Exactly solvable pieces for the spin-3/2 Heisenberg model on a modulated honeycomb lattice, J = (1, 1/3, 1/3, 3/4)

Spins 3/2 sit on an infinite honeycomb lattice with a periodic pattern of couplings. Its 2D cell has eight sites (A1 to A4, B1 to B4), and B2(−1,0) is B2 shifted by (−1,0) cells. Each cell's twelve bonds form four symmetry classes:
class 1, J₁ = 1: A1–A2, A3–A4 (making dimers)
class 2, J₂ = 1/3: B1–B2, B1–B2(−1,0), B3–B4, B3–B4(−1,0) (making chains)
class 3, J₃ = 1/3: A1–A2(1,0), A3–A4(1,0) (making dimers)
class 4, J₄ = 3/4: A1–B1, A2–B3, A3–B2, A4–B4(0,−1) (making dimers)
H = Σ J Sᵢ·Sⱼ counts each bond once, with ħ = 1. Bound the ground-state energy per site, e.

Decimal bounds are rounded outwards (lower ones down, upper ones up). Gaps and percentages come from the printed numbers.

Let cₖ be the mean of ⟨S·S⟩ over class k. The classes have 1/4, 1/2, 1/4 and 1/2 bonds per site, so e = (1/4)c₁ + (1/6)c₂ + (1/12)c₃ + (3/8)c₄. An operator inequality on a small piece, averaged over its symmetry copies, constrains c₁, c₂, c₃ and c₄ in any state. Minimizing e under such constraints gives a lower bound. A piece's sites are numbered as listed, and a sum of spins shares its letter with its quantum number.

Single bonds allow −15/4 ≤ c₁, c₂, c₃, c₄ ≤ 9/4, so e ≥ −105/32, with the optimum c = (−15/4, −15/4, −15/4, −15/4).

Stars.
(a) On the two-arm star {A1, A2, B1}, K = S₂+S₃ and T = S₁+K give S₁·K = (1/2)T(T+1) − (1/2)K(K+1) − 15/8, with minimum −6 at (K, T) = (3, 3/2) (next −9/2 at (2, 1/2), then −7/2 at (3, 5/2)). Its bonds 1–2 (class 1) and 1–3 (class 4) give c₁ + c₄ ≥ −6, which the last optimum's −15/2 violates.
(b) The two-arm star {B1, A1, B2} has the levels of (a). Its bonds 1–3 (class 2) and 1–2 (class 4) give c₂ + c₄ ≥ −6, which the last optimum's −15/2 violates.
(c) On the three-arm star {A1, A2, B1, A2(1,0)}, K = S₂+S₃+S₄ and T = S₁+K give S₁·K = (1/2)T(T+1) − (1/2)K(K+1) − 15/8, with minimum −33/4 at (K, T) = (9/2, 3) (next −27/4 at (7/2, 2), then −21/4 at (5/2, 1)). Its bonds 1–2 (class 1), 1–4 (class 3) and 1–3 (class 4) give c₁ + c₃ + c₄ ≥ −33/4, which the last optimum's −45/4 violates.
(d) The three-arm star {B1, A1, B2, B2(−1,0)} has the levels of (c). Its bonds 1–3, 1–4 (class 2) and 1–2 (class 4) give 2c₂ + c₄ ≥ −33/4, which the last optimum's −45/4 violates.
By (a), (b), (c) and (d), e = (1/6)(c₁ + c₄) + (1/12)(c₂ + c₄) + (1/12)(c₁ + c₃ + c₄) + (1/24)(2c₂ + c₄) ≥ −1 − 1/2 − 11/16 − 11/32 = −81/32, now at c = (−9/4, −9/4, −9/4, −15/4).

Trial states give upper bounds.
Put A2, A3, B1 and B4 down and A1, A4, B2 and B3 up in every cell. Then 2 of 2, 4 of 4, 2 of 2 and 4 of 4 bonds are antiparallel, so c = (−9/4, −9/4, −9/4, −9/4) and e ≤ −63/32 = −1.96875.
On each antiparallel bond of class 1, 2 or 4, with i up and j down, now apply exp(−2iθ SˣᵢSʸⱼ), and write s = sin θ, u = cos θ. These gates commute, and a partner of spin S shortens a site's mean spin by u^(2S). Summing 2S over a site's partners gives m = 6 (A1, A2, A3, A4) and 9 (B1, B2, B3, B4). With g = uᵐ⁻¹, a gated bond's ⟨S·S⟩ is multiplied by gᵢgⱼ + s(gᵢ + gⱼ), and any other's by u^(2S) for each partner that its ends don't share:
  c₁ = −(9/4)u¹⁰ − (9/2)su⁵
  c₂ = −(9/4)u¹⁶ − (9/2)su⁸
  c₃ = −(9/4)u¹²
  c₄ = −(9/4)u¹³ − (9/4)su⁵ − (9/4)su⁸
At s = 0.13, c ≈ (−2.6268, −2.5096, −2.0313, −2.5676) and e ≤ −2.2070.

Each row keeps the pieces above it, except in the last column. Gaps run from the exact fractions above to the −2.2070 of the gated state, relative to its magnitude.
pieces added | inequalities kept for these pieces (the strongest for each left side) | e ≥ | gap | e ≥ from these and single bonds
single bonds | 8 | −3.2813 | 49% | −3.2813
stars | 7 | −2.5313 | 15% | −2.5313
Of the inequalities kept in all rows together, three aren't printed above, as no bound in the table needs them.

So −2.5313 ≤ e ≤ −2.2070. The gated state leaves slack 0.8056 in (a), 0.9228 in (b), 1.0243 in (c) and 0.6632 in (d). Multiplied by 1/6, 1/12, 1/12 and 1/24, that is 41%, 24%, 26% and 9% of the gap of 0.3243. With e ≤ −2.2070, the inequalities above force c₁ ≤ −0.453; −3.629 ≤ c₂ ≤ −0.304; c₃ ≤ 1.641; c₄ ≤ −0.993.

Varying J₄ alone also uses:
  c₁ + c₃ ≥ −6, from equal weights on the two-arm star {A1, A2, A2(1,0)}
  2c₂ ≥ −6, from equal weights on the two-arm star {B1, B2, B2(−1,0)}
The bound is then a broken line:
J₄ | optimal c | e ≥
0 to 2/3 | (−15/4, −3, −9/4, −9/4) | −13/8 − (9/8)J₄
2/3 to 2 | (−9/4, −9/4, −9/4, −15/4) | −9/8 − (15/8)J₄